Two-photon Rabi model: can a converged truncation be trusted?

A doublet (σz = ±1, σ₊ = σ₋† = |↑⟩⟨↓|) couples to an untruncated oscillator a. In units of a's quantum,
H = a†a + 2.5σz + 0.52(a² + a†²)(σ₊ + σ₋).
Among the states that H connects to |0,↓⟩ (no quanta), the lowest level seems to settle when a few are kept. Is that plateau the sector's ground energy?

Bounds are rounded outwards (lower ones down, upper ones up).

a²σ₊ annihilates |0,↓⟩, and a†²σ₊ and a†²σ₋ alternately generate |0,↓⟩, |2,↑⟩, |4,↓⟩, |6,↑⟩, |8,↓⟩, …. In this chain d(n) = ⟨n|H|n⟩ and β(n) = ⟨n−1|H|n⟩², counting sites from 0.
|4j,↓⟩: d(2j) = 4j − 2.5, β(2j) = 0.2704(4j)(4j−1).
|4j+2,↑⟩: d(2j+1) = (4j+2) + 2.5 = 4j + 4.5, β(2j+1) = 0.2704(4j+2)(4j+1).
Thus d = −2.5, 4.5, 1.5, 8.5, 5.5, 12.5, 9.5, 16.5, … and β = 0, 0.5408, 3.2448, 8.112, 15.1424, 24.336, 35.6928, 49.2128, ….

Cut after sites 1, 2, 3, 4, 6 and 8, the chain gives the upper bounds −2.576422, −2.585952, −2.588341, −2.588979, −2.589272 and −2.589316.

Further along, a flat wave of alternating sign has about this energy:
n | (d(n) + d(n+1))/2 | β(n+1) | β(n+2) | mean d minus both √β
2 | 5 | 8.112 | 15.1424 | −1.74
4 | 9 | 24.336 | 35.6928 | −1.91
10 | 21 | 124.9248 | 149.2608 | −2.39
20 | 41 | 465.6288 | 511.5968 | −3.20
40 | 81 | 1795.9968 | 1885.2288 | −4.80
100 | 201 | 10978.7808 | 11197.8048 | −9.60
200 | 401 | 43589.0208 | 44024.3648 | −17.6

Far out, d grows as 4j and √β as 2.08j. Put the amplitudes 1, −1, … on the 40 sites from n = 2j, which have 39 links between them. The energy is (Σd − 2Σ√β)/40:
j | Σd | Σ√β ≥ | energy ≤
5 | 2360 | 1206.6 | −1.3
25 | 5560 | 2829.04 | −2.4
50 | 9560 | 4857.04 | −3.8
100 | 17560 | 8913.05 | −6.6
500 | 81560 | 41361.05 | −29.0
Its leading term is (4 − 78·2.08/40)j ≈ −0.0560j, which tends to −∞. So H has no lower bound in this sector, and −2.589316 is not a ground-state energy.

Longer cuts give −2.589328 after site 30, −3.1 after site 50 and −6 after site 100.